Bounds from closed walks for the attractive Hubbard model on the decorated triangular lattice at n = 1

Spin-½ electrons move on an infinite two-dimensional lattice with sites A, B, C and D in each cell. Each cell's bonds, with the far end's cell offset in brackets, are A–B, A–C, A–D, B–A(1,0), C–A(0,1), D–A(1,1). Coordination numbers are 6 for A, and 2 for B, C and D.

  H = −Σ_bonds t T_ij + Σ_sites U d_i,

with T_ij = Σ_σ (c†_iσ c_jσ + h.c.), n_i = n_i↑ + n_i↓ and d_i = n_i↑ n_i↓. Here t = 1 and U = −4. There is n = 1 electron per site, and e is the ground-state energy per site. What do closed walks prove about e and ⟨d⟩?

Bounds are rounded outwards (lower ones down, upper ones up). Gaps come from the printed bounds, as does the percentage after “at least”, which is rounded down.

The Langer–Mattis bound. The lattice is bipartite, with A on one side and B, C and D on the other, so averaging over particle–hole conjugation makes every ⟨n_iσ⟩ = ½. Then b_iσ = (2n_i,−σ − 1)c_iσ has {b, b†} = 1 and ⟨{c, b†}⟩ = 0, so c and b obey Pauli's principle as two orbitals would. Since d = (c†b + b†c)/4 + n_σ/2, H is quadratic in them apart from U/4 per site, and a level ε of the hopping matrix gives the block [[ε, −0.5], [−0.5, 0]] for each spin. Filling the negative levels gives
  e ≥ −1 − avg √(ε² + 1),
where avg is the mean over that matrix's spectrum. The Fermi sea in a staggered potential ±Δ, averaged over its sign, has ⟨d_i⟩ = ¼ + m_i², m_i being its staggered shift of ⟨n_i↑⟩. With |U|m² ≥ 2Δm − Δ²/|U|,
  e ≤ −1 + Δ²/4 − avg √(ε² + Δ²).

At wave vector k the levels solve ε⁴ − (6 + 2 cos k₁ + 2 cos k₂ + 2 cos(k₁ + k₂))ε² = 0. Let w count the walks of j steps to each site. Then Σw², averaged over the start, is M_2j = avg ε^2j.
  From A, by j:
    1: 1 on D(−1,−1), B(−1,0), C(0,−1), B, C, D. Σw² = 6.
    2: 6 on A; 1 on A(−1,−1), A(−1,0), A(0,−1), A(0,1), A(1,0), A(1,1). Σw² = 42.
    3: 7 on 6 sites; 2 on 6 sites; 1 on 18 sites. Σw² = 336.
    4: 42 on A; 14 on A(−1,−1), A(−1,0), A(0,−1), A(0,1), A(1,0), A(1,1); 2 on A(−2,−1), A(−1,−2), A(−1,1), A(1,−1), A(1,2), A(2,1); 1 on A(−2,−2), A(−2,0), A(0,−2), A(0,2), A(2,0), A(2,2). Σw² = 2970.
    5: 56 on 6 sites; 28 on 6 sites; 16 on 12 sites; 15 on 6 sites; 3 on 12 sites; 2 on 12 sites; 1 on 18 sites. Σw² = 28116.
    6: 336 on A; 159 on 6 sites; 42 on 6 sites; 24 on 6 sites; 3 on 12 sites; 1 on 6 sites. Σw² = 278736.
  From B (and likewise C and D), by j:
    1: 1 on A, A(1,0). Σw² = 2.
    2: 2 on B; 1 on D(−1,−1), B(−1,0), C(0,−1), D(0,−1), C, D, C(1,−1), B(1,0), C(1,0), D(1,0). Σw² = 14.
    3: 7 on A, A(1,0); 2 on A(0,−1), A(1,1); 1 on A(−1,−1), A(−1,0), A(0,1), A(1,−1), A(2,0), A(2,1). Σw² = 112.
    4: 14 on B; 9 on 4 sites; 8 on 6 sites; 3 on 4 sites; 2 on 8 sites; 1 on 18 sites. Σw² = 990.
    5: 56 on A, A(1,0); 28 on A(0,−1), A(1,1); 16 on 4 sites; 15 on A(−1,0), A(2,0); 3 on 4 sites; 2 on 4 sites; 1 on 6 sites. Σw² = 9372.
    6: 112 on B; 84 on 4 sites; 72 on 4 sites; 71 on B(−1,0), B(1,0); 44 on 4 sites; 31 on 8 sites; 19 on 4 sites; 18 on 4 sites; 17 on 8 sites; 16 on B(−2,0), B(2,0); 6 on B(−1,−2), B(1,2); 4 on 4 sites; 3 on 16 sites; 2 on 8 sites; 1 on 18 sites. Σw² = 92912.
So M_2 = (6 + 3 × 2)/4 = 3, M_4 = (42 + 3 × 14)/4 = 21, M_6 = (336 + 3 × 112)/4 = 168, M_8 = (2970 + 3 × 990)/4 = 1485, M_10 = 14058 and M_12 = 139368.

In x = ε², the square root has negative even derivatives and positive odd ones. So Gauss's quadrature overestimates its mean, and Radau's, with an extra node at x = 0, underestimates it.
  One Gauss node, at M_2: e ≥ −1 − √(3 + 1) ≥ −3.0000.
  One Radau node, at M_4/M_2 = 7 with weight M_2²/M_4 = 3/7, and Δ = 1.6: −1 + 0.64 − (4/7) × 1.6 − (3/7)√(7 + 2.56) gives e ≤ −2.5993.
More nodes are zeros of the orthogonal polynomials P_(j+1) = εP_j − a_j P_(j−1), with a_j = 3, 4, 1.75, 167/28, 964/1169, 274568/40247. Each sum is of weight × square root, and its bound is certified from unrounded values.
  Gauss, to M_6: 4x² − 35x + 21 = 0 at 0.64799 and 8.10201; 0.68446 × 1.28374 + 0.31554 × 3.01695 ≈ 1.83064, so e ≥ −2.8307.
  Radau, to M_8, Δ = 1.6: 7x² − 103x + 329 = 0 at 4.68740 and 10.02689; 0.50760 × 1.60000 + 0.36282 × 2.69210 + 0.12958 × 3.54780 ≈ 2.24863, so e ≤ −2.6086.
  Gauss, to M_10: 167x³ − 2595x² + 9054x − 723 = 0 at 0.08176, 5.12490 and 10.33227; 0.53352 × 1.04008 + 0.35784 × 2.47485 + 0.10864 × 3.36634 ≈ 1.80622, so e ≥ −2.8063.
  Radau, to M_12, Δ = 1.6: 241x³ − 5389x² + 37258x − 78317 = 0 at 4.01497, 7.38264 and 10.96338; 0.50084 × 1.60000 + 0.27195 × 2.56417 + 0.16279 × 3.15320 + 0.06442 × 3.67741 ≈ 2.24888, so e ≤ −2.6088.
Walks of 16 steps give −2.8042 ≤ e ≤ −2.6088, and of 24 or 32 steps give −2.8041 ≤ e ≤ −2.6088, in <0.1 s. By Radau's rule the lower formula is at most −2.8040.

Anderson's bound instead spreads one cell of H − μN over equivalent terms of an operator h on the sites A00 B00 D00 A10 C10 A11, numbered from 1, and takes its lowest level over all particle numbers. Sites are named by position, so B10 is site B of cell (1,0). The best weights, at μ = −2, round to
  h = −6(T_12 + T_13 + T_24 + T_36 + T_45 + T_56)/6 − 4(d_1 + d_4 + d_6)/3 − 12(d_2 + d_3 + d_5)/3 + 2(n_1 + n_4 + n_6)/3 + 6(n_2 + n_3 + n_5)/3.
With 0, 1, 2, … electrons the lowest levels are about 0.00, −0.77, −2.25, −2.46, −3.65, −3.78, −4.786, −3.78, −3.65, −2.46, −2.25, −0.77, 0.00. The proved minimum gives e ≥ [−4.7856 − 2 × 4]/4 = −3.1964.
Below, U varies, and the best bounds' gap is relative to U/2 minus the upper bound.
U | Langer–Mattis | cluster | upper bound | gap
−1 | −1.5828 | −2.2625 | −1.5210 | 6.1%
−2 | −1.9777 | −2.5496 | −1.8596 | 14%
−4 | −2.8041 | −3.1964 | −2.6088 | 32%
−8 | −4.5701 | −4.7463 | −4.3533 | 61%
−16 | −8.3418 | −8.3953 | −8.1846 | 85%
The cluster is better in no row. At large |U| the two formulas tend to U/2 − 6/|U| and U/2 − 3/|U|.

At U = −4, a BCS state (on-site pair amplitudes up to 0.42) improves the upper bound to −2.6282, so at least 9% of the gap between the two 32-step bounds lies on the upper side. Thus −2.8041 ≤ e ≤ −2.6282. The lower bound comes from walks of 32 steps, by a separate certificate that is not shown. Since e is concave in U with slope ⟨d⟩, the chord to U = 0 gives ⟨d⟩ ≥ (−1.2017 + 2.6282)/4 ≥ 0.356, and that to U = −16 gives ⟨d⟩ ≤ (−2.6282 + 8.3418)/12 ≤ 0.477. The bound −1.2017 at U = 0 is from the same Gauss rule. Uncertified, the lower formula's slope is 0.424, and the best trial state has 0.394.